Zero-point isotope shift between ⁷⁵As³⁵Cl and ⁷⁵As³⁷Cl

The ³Σ⁻ state of ⁷⁵As³⁵Cl, not rotating and with electron spin ignored, is modelled in cm⁻¹ on the whole line by

H = −1.59093 d²/dx² + V, V = 28630y² + 300y³ + 2000y⁴ − 600y⁵, y = 1 − e⁻ˣ < 1.

Here x = 1.5(r − 2.165) for a bond length r in Å, and the reduced mass 23.8412 u gives the kinetic coefficient K = 1.59093. V was fitted to CCSD(T)/def2-TZVPP energies from 1.96 to 2.48 Å (rms error 1 cm⁻¹ about its unrounded minimum) and made to keep a single well outside that range; the rounded numbers define H.

For ⁷⁵As³⁷Cl (reduced mass 24.7529 u) V is the same and K = 1.53233. With E(K) the lowest eigenvalue, bound Δ = E(1.59093) − E(1.53233), and the rms spread of r in ⁷⁵As³⁵Cl. All claims are about this model, not about experiment.

Bounds, including derived ones and any figure marked "at least", are rounded outwards (lower ones down, upper ones up). Percentages of Δ come from the printed bounds, and ⟨V⟩ is the printed upper bound less the kinetic energy.

Sturm's theorem gives V ≥ 28635(y + 2×10⁻⁵)² − 0.04, a Morse curve, so at each K used below

E(K) ≥ 1.00002√(28635K) − K/4 − 0.04.

This is 213.005 for ⁷⁵As³⁵Cl and 209.052 for ⁷⁵As³⁷Cl. The state exp(−px − be⁻ˣ) has kinetic energy Kp/2. For ⁷⁵As³⁵Cl, p = 133.8 and b = 134.3 give 106.433217 and ⟨V⟩ ≈ 106.676996, so E ≤ 213.110213, with energy variance 0.08161. For ⁷⁵As³⁷Cl, p = 136.3 and b = 136.8 give 104.428290 and ⟨V⟩ ≈ 104.725924, so E ≤ 209.154214, with energy variance 0.06440. From V ≥ 28700y² − 2, the next levels are at least 635.4 and 623.6. Temple's inequality subtracts 0.08161/422.29 and 0.06440/414.45, leaving the lower bounds 213.110018 and 209.154058.

Subtracting gives 3.85 ≤ Δ ≤ 4.06 with the Morse bound. But H is linear in K, so E(K) is concave, and the slope Δ/0.0586 lies between those of chords reaching a distance h further out on either side, to fictitious masses. Errors in E are then multiplied by 0.0586/h, while curvature costs more as h grows. With h = 0.06, the Morse formula gives E(1.65093) ≥ 216.978 and E(1.47233) ≥ 204.925, so

(216.978 − 213.110213)/0.06 ≤ Δ/0.0586 ≤ (209.154214 − 204.925)/0.06, or 3.77 ≤ Δ ≤ 4.14.

The table repeats this with three grades of bound on E, each also calculated at the fictitious masses. The last multiplies the trial state by a sextic in y (5 ms per mass), which gives [213.1100984, 213.1100985] and [209.1541136, 209.1541137] for the two real ones.

Δ from | Morse | Temple | Temple, 7 functions
subtraction | [3.85, 4.06] | [3.95580, 3.95616] | [3.9559847, 3.9559849]
h = 0.8 | [3.5, 4.8] | [3.5, 4.8] | [3.5, 4.8]
h = 0.2 | [3.76, 4.17] | [3.80, 4.14] | [3.80, 4.14]
h = 0.06 | [3.77, 4.14] | [3.88, 4.04] | [3.88, 4.04]
h = 0.02 | [3.59, 4.31] | [3.90, 4.01] | [3.906, 4.007]
h = 0.003 | [1.8, 6.0] | [3.913, 4.000] | [3.917, 3.996]

With the Morse bound, subtraction (5.3% of Δ) beats the best chords (9.4%, at h = 0.06). With Temple's, subtraction (0.0091% of Δ) beats the best chords (2.2%, at h = 0.003). With 7 functions, subtraction (5.1×10⁻⁶% of Δ) beats the best chords (2.0%, at h = 0.003). The table's best ends give 3.9559847 ≤ Δ ≤ 3.9559849 cm⁻¹. The harmonic rule √28630·(√1.59093 − √1.53233) = 3.96742 is too high by at least 0.011; less the Morse term 0.0586/4 it is 3.95277, too low by at least 0.0032.

The slope dE/dK is ⟨−d²/dx²⟩. Chords to K = 1.59093 ± 0.002, with 11 functions, put it between 66.857 and 66.901, so Heisenberg's inequality gives Var x ≥ 1/(4·66.901). In the other direction, the sum rule Σₙ(Eₙ − E₀)|x₀ₙ|² = 1.59093 gives Var x ≤ 1.59093/(E₁ − E₀). From V ≥ 28700y² − 2, E₂ ≥ 1056, and Lehmann's method with 10 functions proves E₁ − E₀ ≥ 424.038. Dividing by the scale 1.5 Å⁻¹, the rms spread of r in ⁷⁵As³⁵Cl lies in [4.0753, 4.0835] pm. A grid solution has 4.0797 pm, with 0.37% of the sum rule beyond n = 1 (both uncertified). The harmonic value 4.07006 pm is too low by at least 0.0052 pm.

Gaps and ratios use the printed bounds unless stated. Intermediate decimals and uncertified values are each rounded from full precision.